An electron in a layer with image forces, a magnetic field and a Neumann wall: Temple and Lehmann bounds

In effective atomic units, H = −½ d²/dz² − 0.25/z + ½(z − 0.5)² acts in the 1D continuum region 0 < z < 2, with ψ = 0 at z = 0 and ∂ψ/∂z = 0 at z = 2. The 1/z term is the attraction to an image charge. A magnetic field B = 1 lies in the plane of the walls, and the momentum along them centres its parabola at z = 0.5. Enclose E, the second level.

Bounds, including intermediate ones, are rounded outwards (lower ones down, upper ones up). Gaps and percentages come from the printed numbers.

If E < ρ ≤ E₃, the third level, then (H − E)(H − ρ) ≥ 0. That gives Temple's E ≥ ⟨H⟩ − variance/(ρ − ⟨H⟩) whenever ⟨H⟩ < ρ. A polynomial with two nodes whose local energy Hψ/ψ is proved to exceed 7.6 shows that E₃ does too. Take ρ = 7.6.

Put z = 2x and write ψ = f(x). On 0 < x < 1,
  Hf = [−x f″ − (1 − x + 8x² − 16x³)f]/(8x).
The measure is dx, and f needs f(0) = 0 and f′(1) = 0. The first three basis functions are
  f₁ = 2x − x²,  Hf₁ = (3/8)x − (17/8)x² + 5x³ − 2x⁴
  f₂ = 3x² − 2x³,  Hf₂ = −3/4 + (9/8)x + (5/8)x² − (13/4)x³ + 8x⁴ − 4x⁵
  f₃ = 4x³ − 3x⁴,  Hf₃ = −3x + 4x² + (7/8)x³ − (35/8)x⁴ + 11x⁵ − 6x⁶
i, j | ⟨fᵢ, fⱼ⟩ | ⟨fᵢ, Hfⱼ⟩ | ⟨Hfᵢ, Hfⱼ⟩
1, 1 | 8/15 | 341/1120 | 9679/40320
1, 2 | 13/30 | 937/3360 | 1341/4480
2, 2 | 13/35 | 3089/10080 | 76627/147840
1, 3 | 38/105 | 143/560 | 4233/12320
2, 3 | 9/28 | 437/1440 | 55361/98560
3, 3 | 2/7 | 71039/221760 | 2747149/3843840

The 2×2 secular equation 87360ε² − 294992ε + 131535 = 0 has roots 0.52867 and 2.8481 (rounded up), so E ≤ 2.8481. Lehmann's vector, which maximizes the Temple bound, is near
  f = 7f₁ − 9f₂ = 14x − 34x² + 18x³,
  Hf = 27/4 − (15/2)x − (41/2)x² + (257/4)x³ − 86x⁴ + 36x⁵,
with ⟨H⟩ = 3867/1360 ≈ 2.843 and variance 1.816. Subtracting 1.816/4.757 ≈ 0.382 gives E ≥ 2.461.
The 3×3 secular equation ε³ − 11.6816ε² + 29.3437ε − 12.2933 ≈ 0 has roots 0.52294, 2.8189 and 8.3399 (rounded up), so E ≤ 2.8189. Lehmann's vector is near
  f = 5f₁ − 8f₃ = 10x − 5x² − 32x³ + 24x⁴,
  Hf = (207/8)x − (341/8)x² + 18x³ + 25x⁴ − 88x⁵ + 48x⁶,
with ⟨H⟩ = 121729/42240 ≈ 2.882 and variance 0.7904. Subtracting 0.7904/4.718 ≈ 0.168 gives E ≥ 2.714.

More polynomials close the gap, which is given relative to Δ = E₃ − E ≈ 4.83:
functions | Ritz upper | Temple with Ritz's vector | Lehmann lower | gap/Δ | seconds
2 | 2.85 | 2.46 | 2.46 | 0.081 | 0.002
3 | 2.819 | 2.629 | 2.722 | 0.020 | 0.003
4 | 2.7749 | 2.7680 | 2.7722 | 5.6e-4 | 0.004
5 | 2.77478 | 2.77064 | 2.77390 | 1.8e-4 | 0.005
7 | 2.7745174 | 2.7744942 | 2.7745104 | 1.4e-6 | 0.01
9 | 2.774516723 | 2.774516668 | 2.774516701 | 4.6e-9 | 0.01

At ρ = 7.6, raising the lower bound from 2.722 to 2.774516701 closes 54% of the 3-function gap.

Local-energy bounds on the same level as the outer wall moves:
outer wall's z | lower | upper
1.4 | 5.2716 | 5.2717
1.8 | 3.2843 | 3.2844
2 | 2.7745 | 2.7746
2.6 | 2.2137 | 2.2138